The two lowest P° levels of four bosons on a centre of charge 18, by Lehmann's method

Four identical spinless bosons of unit mass and charge −1 move around a fixed charge Z = 18. In the continuum and in atomic units, H = Σᵢ(pᵢ²/2 − 18/rᵢ) + Σᵢ<ⱼ 1/rᵢⱼ. The sector P° has L = 1 and odd parity, with multiplets at E₁ ≤ E₂ ≤ …. Enclose E₁ and E₂.

Bounds and ranges are rounded outwards (lower ends down, upper ends up), with c and η rounded up. Gaps and the last table's ranges come from the printed numbers.

For a large nuclear charge Z, first-order perturbation theory gives:
order as Z → ∞ | configuration | energy | at Z = 18
1 | 1s³2p | −(13/8)Z² + 2.6546Z | −478.72
2 | 1s³3p | −(14/9)Z² + 2.2151Z | −464.13
3 | 1s³4p | −(49/32)Z² + 2.0651Z | −458.95

Lehmann's method needs a proved count of the P° levels below some ρ. Bazley's inequality 1/r₁₂ ≥ P(P r₁₂ P)⁻¹P gives solvable Hamiltonians below H, where P projects on pairs from a set of hydrogenic and compact Slater-type orbitals. All omitted orbitals of each l are lowered to the first of them (marked ≥) and feel no repulsion, so the lowest state that uses one is infinitely degenerate, and caps every bound.
orbitals | states | cap (core + omitted orbitals) | E₁ ≥ | E₂ ≥ | E₃ ≥
no repulsion | – | – | −526.5 | −504 | −496.125
1s, 2p–4p | 21 | S + ≥5p at −467.638 | −490.585 | −474.317 | −468.623
1s, 2p–4p + 2 compact | 96 | S + ≥5p at −462.065 | −484.653 | −468.655 | −463.036
1s, 2p–4p + 5 compact | 495 | S + ≥5p at −460.710 | −482.778 | −467.137 | −461.641
1s, 2p–5p + 9 compact | 2766 | S + ≥6p at −458.334 | −482.001 | −466.530 | −461.078
1s, 2p–5p + 25 compact | 56662 | S + ≥6p at −457.970 | −481.347 | −465.979 | −460.587

From above, 500 Gaussians exp(−Σ aᵢⱼ rᵢ·rⱼ) times one component of a vector u, with u linear in the rᵢ, projected on P°, give E₁ ≤ −480.84096 and E₂ ≤ −465.46770. E₁ and E₂ are at least 14 apart; E₂ and E₃ are at least 4.8 apart. So exactly two levels lie below ρ = −460.587.

If (H − x)(H − ρ)/(H + c) is negative on a j-dimensional trial space, with H + c > 0, at least j levels lie between x and ρ. For normalized Ritz vectors ψᵢ with values Uᵢ, the inverse is needed only on Rᵢ = (H − Uᵢ)ψᵢ, and only from above (Goerisch). Split H into kinetic and potential energy, T + V. In this sector H ≥ −481.347, so a dilation gives 0.83T + V ≥ −481.347/0.83. Hence H + c ≥ 0.17(T + 40) for c = 587 ≥ 0.17 × 40 + 481.347/0.83. Heat kernels then give a matrix η ≥ ⟨Rᵢ,(T + 40)⁻¹Rⱼ⟩. As (ρ + c)/0.17 ≤ 744, level i loses about 744ηᵢᵢ/(ρ − Uᵢ) while that is well below the spacings. Otherwise a higher vector's loss can drag down the levels beneath it. The proved bounds solve the whole 2×2 problem, in ball arithmetic.
15 Gaussians (2.2 s):
  U₁ = −480.348, ‖R₁‖² = 24300, η₁₁ = 0.400, proved E₁ ≥ −515.9
  U₂ = −464.921, ‖R₂‖² = 26100, η₂₂ = 0.510, proved E₂ ≥ −493.6
50 Gaussians (9.6 s):
  U₁ = −480.813, ‖R₁‖² = 7720, loss ≈ 744 × 0.0256/20.2 = 0.94, proved E₁ ≥ −481.760
  U₂ = −465.435, ‖R₂‖² = 7150, loss ≈ 744 × 0.0259/4.85 = 4.0, proved E₂ ≥ −469.26
180 Gaussians (96 s):
  U₁ = −480.8404, ‖R₁‖² = 1780, loss ≈ 744 × 6.04×10⁻⁴/20.3 = 0.022, proved E₁ ≥ −480.8626
  U₂ = −465.467, ‖R₂‖² = 1790, loss ≈ 744 × 7.09×10⁻⁴/4.88 = 0.11, proved E₂ ≥ −465.575
500 Gaussians (720 s):
  U₁ = −480.84096, ‖R₁‖² = 261, loss ≈ 744 × 4.16×10⁻⁵/20.3 = 0.0015, proved E₁ ≥ −480.84249
  U₂ = −465.46770, ‖R₂‖² = 339, loss ≈ 744 × 5.23×10⁻⁵/4.88 = 0.0080, proved E₂ ≥ −465.47566

Lower bounds with 500 Gaussians, and gaps relative to binding energies of about 27.8 and 12.4:
method | E₁ | E₂
comparison Hamiltonian | −481.347 (1.8%) | −465.979 (4.1%)
Lehmann without the weight 1/(H + c) | −535.0 (195%) | −493.8 (228%)
one vector, ρ = the next comparison level | −480.84296 (0.0072%) | −465.47566 (0.064%)
one vector, ρ = the bound just proved for the level above | −480.84291 (0.0070%) | −465.47566 (0.064%)
both vectors together | −480.84249 (0.0055%) | −465.47566 (0.064%)
For E₁, moving ρ from −465.979 to −460.587 by including the higher vector narrows the gap by a factor of 1.3.

The P° continuum starts at the lowest S level of three bosons, which a separate calculation puts in [−453.0545, −453.0544]. The best enclosures follow, with each binding energy also written as 112.5/ν². The last two columns are the trial states', and uncertified.
i | Eᵢ | Eᵢ − E₁ | binding | ν | ⟨Σrᵢ⟩ | repulsion
1 | [−480.84249, −480.84096] | 0 | [27.7864, 27.7881] | [2.012087, 2.012149] | 0.599 | 43.55
2 | [−465.47566, −465.46770] | [15.3653, 15.3748] | [12.4132, 12.4213] | [3.00948, 3.01048] | 1.10 | 37.19